The Lipkin–Meshkov–Glick model with 14 fermions: bounds from sums of squares

14 fermions occupy two 14-fold levels a distance 25 apart, in the multiplet of largest quasi-spin. They have the pair-scattering term −(S₊² + S₋²)/2, an exchange term −0.5 (S_x² + S_y²) and a one-body mixing −0.8 S_x. On the 15 states of S = 7, with [S_x, S_y] = iS_z,
H = −1.5 S_x² + 0.5 S_y² − 0.8 S_x + 25 S_z.
Bound the lowest eigenvalue E.

Bounds are rounded outwards (lower ones down, upper ones up). Gaps and percentages come from the printed numbers, unless stated otherwise.

A coherent state along the unit vector n has ⟨S_x²⟩ = 45.5 n_x² + 3.5, so ⟨H⟩ = −68.25 n_x² + 22.75 n_y² − 5.6 n_x + 175 n_z − 3.5. At n = (0.14, 0, −√0.9804), E ≤ −178.89. At the unrounded minimum the curvatures of ⟨H⟩/S are 6.124 and 31.75, so harmonic fluctuations would lower its −178.898 by (√31.75 − √6.124)²/4, to −181.394 (uncertified). With m the projection on the unrounded best n, the states m = 6 and 5 lie 18.9 and 38.8 above m = 7, and |⟨7|H|5⟩| ≈ 9.40. Mixing m ≥ 5 gives E ≤ −181.059, m ≥ 3 gives E ≤ −181.337 and m ≥ −1 gives E ≤ −181.368.

Berezin–Lieb. H is an integral over coherent-state projectors, which resolve the identity, of a function found by S_x → 8 n_x and S_x² → 8·8.5 n_x² − 4. So E is at least that function's minimum on the sphere. The function is −102 n_x² + 34 n_y² − 6.4 n_x + 200 n_z + 4. Adding 109.48 (n² − 1) and completing squares, E ≥ 4 − 109.48 − 3.2²/7.48 − 100²/109.48 ≥ −198.19.

Real squares. Adding 1.7 times the Casimir S_x² + S_y² + S_z² = 56 gives H + 95.2 = 0.2 S_x² + 2.2 S_y² + 1.7 S_z² − 0.8 S_x + 25 S_z. Completing each square, E ≥ −95.2 − 0.4²/0.2 − 12.5²/1.7 ≥ −187.92. Equality would need the sharp values S_x = 2, S_y = 0 and S_z ≈ −7.35, against ΔS_x ΔS_y ≥ |⟨S_z⟩|/2 ≈ 3.675.

Complex squares are positive too, and bring in the commutators:
A = 0.3 S_x − 0.8 iS_y − 0.15, A†A = 0.09 S_x² + 0.64 S_y² − 0.09 S_x + 0.24 S_z + 0.0225,
B = 1.8 S_z − 0.5 iS_y + 12.1, B†B = 0.25 S_y² + 3.24 S_z² − 0.9 S_x + 43.56 S_z + 146.41.
With 1.8 times the Casimir,
H + 100.8 = 0.3 S_x² + 2.3 S_y² + 1.8 S_z² − 0.8 S_x + 25 S_z = A†A/0.3 + B†B/1.8 + r S_y² − 0.15²/0.3 − 12.1²/1.8,
where r = 2.3 − 0.8²/0.3 − 0.5²/1.8 ≈ 0.028 > 0. So E ≥ −100.8 − 0.15²/0.3 − 12.1²/1.8 ≥ −182.22.

Diagonalization gives E ≤ −181.36868, which is about 2.47 below the best coherent state's −178.898. Gaps are shares of that 2.47. The ground state's unrounded moments give ⟨A†A/0.3⟩ ≈ 0.24, ⟨B†B/1.8⟩ ≈ 0.56 and ⟨r S_y²⟩ ≈ 0.047. The harmonic estimate is too low by 1.0%. The best sums of squares of polynomials of degree d in the spin give these bounds, beside the (uncertified) moments of their dual solutions. Each row has its own certificate, which isn't printed, so d = 1 can beat the rounded squares above.
d | operators | E ≥ | gap | ⟨S_x²⟩ | ⟨S_y²⟩ | ⟨S_z²⟩ | ⟨S_x⟩ | ⟨S_z⟩ | time
1 | 4 | −182.17285 | 33% | 9.47 | 1.24 | 45.29 | 0.61 | −6.72 | 20 ms
2 | 9 | −181.36883 | 0.0061% | 7.54 | 1.67 | 46.78 | 0.75 | −6.81 | 50 ms
exact | – | −181.36869 | – | 7.54 | 1.67 | 46.78 | 0.75 | −6.81 | –

For other spins, with the linear terms multiplied by S/7, the energy, that scale and each method's gap are below. The row S = 7 uses the figures above, and the others unrounded ones.
S | E ≤ | scale | Berezin–Lieb | real squares | d = 1 | d = 2
7/2 | −46.62 | 1.04 | 897% | 317% | 65% | ≤0.01%
7 | −181.36 | 2.47 | 681% | 265% | 33% | 0.0061%
14 | −714.23 | 5.41 | 597% | 239% | 16% | ≤0.01%
28 | −2833.18 | 11.3 | 563% | 228% | 8.0% | ≤0.01%